Quantum bond vibrations in a C₂₆H₁₆²⁻ skeleton with six six-membered rings

In a Su–Schrieffer–Heeger model without Coulomb terms, 28 π electrons in all, each of spin ½, move on 26 carbon atoms, bonded along 1–2–3–4–5–6–7–8–9–10–11–12–13–14–15–16–17–18–19–20–21–16, 1–26–5, 4–9, 8–13, 10–25–24–23–22–11, 12–17. The one-electron matrix h has −t on each of the 31 bonds, and each t is the coordinate of its own untruncated oscillator, with the potential (t − 1)²/κ and the quantum ω. In units of an unstrained bond's hopping, κ = 1 and ω = 0.1. Enclose the ground energy E, counted from the free oscillators' zero-point energy.

Bounds are rounded outwards (lower ones down, upper ones up), and both terms of a bond's energy are rounded so as to lower it. The tables' gaps come from the printed numbers.

At t = 1, det(x + h) = (x − 1)²(x + 1)²(x² − 2)²(x⁹ − 3x⁸ − 8x⁷ + 27x⁶ + 15x⁵ − 69x⁴ − 4x³ + 55x² − 11)(x⁹ + 3x⁸ − 8x⁷ − 27x⁶ + 15x⁵ + 69x⁴ − 4x³ − 55x² + 11). The occupied Hückel levels are −2.602, −2.302, −2.083, −1.848, −1.561, −1.414, −1.414, −1.186, −1.000, −1.000, −0.859, −0.549, −0.546, 0.546, which before rounding give −35.635. A Lewis structure that doubles 1–26, 2–3, 4–9, 5–6, 7–8, 10–25, 11–22, 12–13, 14–15, 16–21, 17–18, 19–20, at t = 2, gives E ≤ −12·3 = −36.

At any geometry the electrons' energy is at least −tr|X| + 2μ, with X = h − μ, and tr|X| ≤ tr(A + XA⁻¹X)/2 for every matrix A > 0. That is quadratic in the t's, so H lies above a set of softened harmonic oscillators. For μ = 0 and a diagonal A, each atom adds −A/2. A bond gains −ct², with c the mean of 1/A on its two atoms, and its ground energy is −c/(1 − κc) + (ω/2)(√(1 − κc) − 1).
A = 2.6, as in McClelland's bound, gives E ≥ −26·1.3 − 31(0.625 + 0.0108) = −53.5098. Better, take A = 2.4 on the 16 atoms with two bonds and 2.8 on the ten atoms with three bonds:
eleven bonds of type 2–2: c = 5/12, 1 − κc = 7/12, energy −0.7143 − 0.0119
ten bonds of type 2–3: c = 65/168, 1 − κc = 103/168, energy −0.6311 − 0.0109
ten bonds of type 3–3: c = 5/14, 1 − κc = 9/14, energy −0.5556 − 0.01
So E ≥ −(16·2.4 + 10·2.8)/2 − 11·0.7262 − 10·0.642 − 10·0.5656 = −53.2642.

From above, relaxing the bonds to t = 1 + κp, with p the bond order, moves the levels to −3.97, −3.59, −3.32, −2.95, −2.49, −2.28, −2.25, −1.87, −1.60, −1.59, −1.43, −1.04, −0.76, 0.76, at an elastic cost of 10.618. From the unrounded levels, that determinant gives E ≤ −46.159, and mixing in states with one phonon and one electron–hole pair gives E ≤ −46.307 (80 ms). The unrounded levels' HOMO–LUMO gap goes from 0.003 to 0.281. The tables give upper minus lower bound relative to the upper bound's gain over Hückel, here 10.672. The choice A = |X|, with μ at the Fermi level, makes the inequality exact at one geometry. At the relaxed one its diagonal is 2.16, 2.23, 2.10, 2.47, 2.46, 2.13, 2.18, 2.38, 2.29, 2.46, 2.46, 2.29, 2.38, 2.18, 2.13, 2.46, 2.47, 2.10, 2.23, 2.16, 2.14, 2.10, 2.20, 2.20, 2.10, 2.14. The first two rows are worked above, and the last bound is a separate certificate with a full matrix A.
A | E ≥ | gap
a number | −53.5098 | 67%
by number of bonds | −53.2642 | 65%
|X| with every t ≈ 1.57 | no bound: the oscillators are unstable | undefined
|X| at the relaxed geometry | no bound: the oscillators are unstable | undefined
optimized (70 ms) | −47.161 | 8.0%

The optimized A leaves frequencies of 0.25 to 0.77 times ω. Against the determinant it loses 1.002, 29% of that in the potential's minimum and 71% in zero-point energy, while the phonon admixture gains 0.148. Uncertified:
bonds | Hückel p | relaxed t | mean t in the lower bound
1–2, 19–20 | 0.65 | 1.62 | 1.61
1–26, 20–21 | 0.62 | 1.63 | 1.67
2–3, 18–19 | 0.66 | 1.71 | 1.67
3–4, 17–18 | 0.55 | 1.52 | 1.57
4–5, 16–17 | 0.52 | 1.51 | 1.51
4–9, 12–17 | 0.53 | 1.57 | 1.48
5–6, 15–16 | 0.49 | 1.40 | 1.50
5–26, 16–21 | 0.61 | 1.65 | 1.56
6–7, 14–15 | 0.74 | 1.83 | 1.69
7–8, 13–14 | 0.55 | 1.45 | 1.56
8–9, 12–13 | 0.46 | 1.41 | 1.50
8–13 | 0.54 | 1.63 | 1.44
9–10, 11–12 | 0.44 | 1.41 | 1.47
10–11 | 0.55 | 1.54 | 1.50
10–25, 11–22 | 0.61 | 1.64 | 1.57
22–23, 24–25 | 0.59 | 1.59 | 1.67
23–24 | 0.70 | 1.71 | 1.60

one change | range of relaxed t | E ≥, relaxed A | E ≥, optimized A | E ≤ | gap
ω = 0.03 | as above | unstable | −46.625 | −46.207 | 4.0%
ω = 0.3 | as above | unstable | −48.411 | −46.537 | 17%
ω = 0.5 | as above | unstable | −49.478 | −46.723 | 25%
ω = 1 | as above | unstable | −51.828 | −47.085 | 41%
κ = 0.1 | 1.04 to 1.08 | unstable | −36.892 | −36.704 | 18%
κ = 0.2 | 1.07 to 1.15 | unstable | −38.062 | −37.772 | 14%
κ = 0.3 | 1.11 to 1.23 | unstable | −39.215 | −38.839 | 12%
κ = 1.2 | 1.46 to 2.01 | unstable | −49.426 | −48.450 | 7.6%
κ = 1.5 | 1.55 to 2.29 | unstable | −52.840 | −51.674 | 7.3%